Weighted clusters for a Kitaev–Γ-type model on the hyperoctagon lattice, K = (1, 1), Γ = 0.5

Spins 1/2 with Pauli matrices σ = (X, Y, Z) sit on the infinite hyperoctagon lattice (the cubic three-coordinated net (10,3)-a). Its 3D cell has eight sites (A1 to A8), and A6(−1,0,0) is A6 shifted by (−1,0,0) cells. Each cell's twelve bonds form two symmetry classes:
class 1, K₁ = 1: x-bonds A1–A4, A2–A8, A3–A6(−1,0,0), A5–A7; y-bonds A1–A3, A2–A5, A4–A6, A7–A8(1,0,0) (making chains)
class 2, K₂ = 1: z-bonds A1–A2, A3–A8(0,−1,0), A4–A5(0,0,1), A6–A7(0,−1,1) (making dimers)
H = Σ K σᵞᵢσᵞⱼ + Γ Σ (σᵅᵢσᵝⱼ + σᵝᵢσᵅⱼ) counts each bond once, with Γ = 0.5. Here γ is the bond's own axis, and α and β are the other two. Bound the ground-state energy per site, e.

Bounds are rounded outwards (lower ones down, upper ones up). Gaps and percentages come from the printed numbers.

Let k₁, k₂ be the means of ⟨σᵞσᵞ⟩ over each class and g₁, g₂ those of ⟨σᵅσᵝ + σᵝσᵅ⟩ over each class. Then e = k₁ + 0.5 k₂ + 0.5 g₁ + 0.25 g₂. A symmetry that permutes the bonds' axes permutes X, Y and Z with them, by a rotation that includes time reversal if the permutation is odd. One bond is diagonal in Bell states, with levels −1, −1, 0, 2. Term by term, e ≥ −(3/2) × 1 = −1.5000.

Any state bounds e from above. These repeat a unit along the given cell vectors, perhaps with commuting or disjoint gates on top, so that interval arithmetic can evaluate them on the infinite lattice.
optimized unit | repeated by | e ≤
eight unentangled spins | (1,0,0) (0,1,0) (0,0,1) | −1 + 10⁻⁶
eight spins with 12 commuting gates exp(−iθSᶻSᶻ), one a bond, in local axes | (1,0,0) (0,1,0) (0,0,1) | −1.0305
one 16-site cluster | (1,0,0) (0,1,1) (0,1,−1) | −1.0227
one 16-site cluster joined by two 4-site and two 3-site gates | (1,0,1) (1,0,−1) (0,1,0) | −1.0329

For Anderson's cluster bound, spread one cell's total couplings, 8 for k₁, 4 for k₂, 4 for g₁ and 2 for g₂, over the matching terms in a cluster, to make an operator W. Averaged over its symmetry copies, ⟨W⟩ = 8e in the ground state, so e ≥ λ/8 for its lowest eigenvalue λ. The weights can be tuned, and other terms added with weights that cancel over equivalent places, since neither changes that average. These are five of 32 clusters tried with tuned weights, each the best trade-off of bound and simplicity in its size range, except III, picked as a weaker contrast:
I, a class-2 bond with three of its four neighbours: A1, A2, A3, A4, A5
II, a class-1 bond with its four neighbours: A1, A4, A2, A5(0,0,1), A3, A6
III, a class-2 bond with its four neighbours: A1, A2, A3, A4, A5, A8
IV, A1 with its three neighbours and four further sites: A1, A2, A3, A4, A5(0,0,1), A8(0,−1,0), A6, A6(−1,0,0)
V, A1 with its three neighbours and six further sites: A1, A2, A3, A4, A5, A8, A5(0,0,1), A8(0,−1,0), A6, A6(−1,0,0)

The table has certified lower bounds on e, with the number of free weights in brackets. The gap is from a row's best bound to the best trial state's energy, relative to that energy's magnitude, 1.0329.
cluster | sites | bonds by class | equal weights | tuned weights | added pair terms | added four-site terms | gap | seconds
I | 5 | 3+1 | −1.1502 | −1.1062 (4) | −1.0918 (55) | −1.0908 (166) | 5.6% | 1
II | 6 | 3+2 | −1.1304 | −1.0833 (2) | −1.0688 (27) | not run | 3.5% | 0.3
III | 6 | 4+1 | −1.0902 | none free | −1.0895 (3) | none free | 5.5% | 0.1
IV | 8 | 4+3 | −1.1318 | −1.0722 (4) | −1.0621 (66) | not run | 2.8% | 4
V | 10 | 6+3 | −1.0919 | −1.0636 (6) | not run | not run | 3.0% | 4
On IV, tuned weights close 60% of the gap from −1.1318 and added pair terms 10%.

Number the sites of V from 1 to 10. Each row's terms share its weight evenly.
for | terms | equal weight | mean in a ground state of that W | tuned weight
k₁ | 1–3, 1–4 | 8/3 | −0.329 | 4.08
k₁ | 2–5, 2–6 | 8/3 | −0.619 | 1.97
k₁ | 3–10, 4–9 | 8/3 | −0.585 | 1.95
k₂ | 1–2 | 4/3 | −0.289 | 2.04
k₂ | 3–8, 4–7 | 8/3 | −0.626 | 1.96
g₁ | 1–3, 1–4 | 4/3 | −0.590 | 1.71
g₁ | 2–5, 2–6 | 4/3 | −0.340 | 1.15
g₁ | 3–10, 4–9 | 4/3 | −0.370 | 1.14
g₂ | 1–2 | 2/3 | −0.628 | 0.86
g₂ | 3–8, 4–7 | 4/3 | −0.331 | 1.14
Equal weights let k₁ be −0.619 on 2–5 but −0.329 on the equivalent 1–3. Tuning gives these two terms the weights 0.99 and 2.0, and both means become −0.470 in a mixture of the tuned W's lowest states. With these rounded weights, interval Cholesky factorization proves W ≥ −8.5105, so e ≥ −1.0639. The table's −1.0636 comes from a separate certificate, with the weights tuned to seven decimals.

The best lower bound is the table's entry for IV with added pair terms, whose certificate isn't printed. So −1.0621 ≤ e ≤ −1.0329, which is 0.0329 to 0.0621 below the unentangled state's −1. Diagonalizing 16 sites with periods (1,0,1) (1,0,−1) (0,1,0) gives an uncertified −1.0348.
uncertified mean | optimum of cluster IV | best trial state | difference × coefficient in e
k₁ | −0.4525 | −0.4107 | 0.0418
k₂ | −0.5023 | −0.4085 | 0.0469
g₁ | −0.5018 | −0.5569 | −0.0276
g₂ | −0.4301 | −0.5584 | −0.0321
The last column adds up to 0.0290, which differs from cluster IV's gap of 0.0292 owing to rounding.

Retuning cluster IV, without added terms, at other values of Γ gives these bounds, beside its uncertified means:
Γ | e ≥ | k₁ | k₂ | g₁ | g₂
−0.1 | −0.8733 | −0.53 | −0.63 | 0.23 | 0.09
0.1 | −0.8733 | −0.53 | −0.63 | −0.23 | −0.09
0.3 | −0.9516 | −0.50 | −0.60 | −0.39 | −0.23
0.7 | −1.2248 | −0.42 | −0.45 | −0.57 | −0.53
0.9 | −1.4027 | −0.36 | −0.38 | −0.64 | −0.62
1.3 | −1.8214 | −0.24 | −0.21 | −0.75 | −0.78
Used as a trial state at another Γ, the original ground state has energy e + (g₁ + 0.5 g₂)(Γ − 0.5), which can't be below that row's bound. Since e ≤ −1.0329, Γ = 0.9 gives g₁ + 0.5 g₂ ≥ (−1.4027 + 1.0329)/0.4 ≥ −0.925 and Γ = 0.3 gives g₁ + 0.5 g₂ ≤ (−0.9516 + 1.0329)/(−0.2) ≤ −0.406.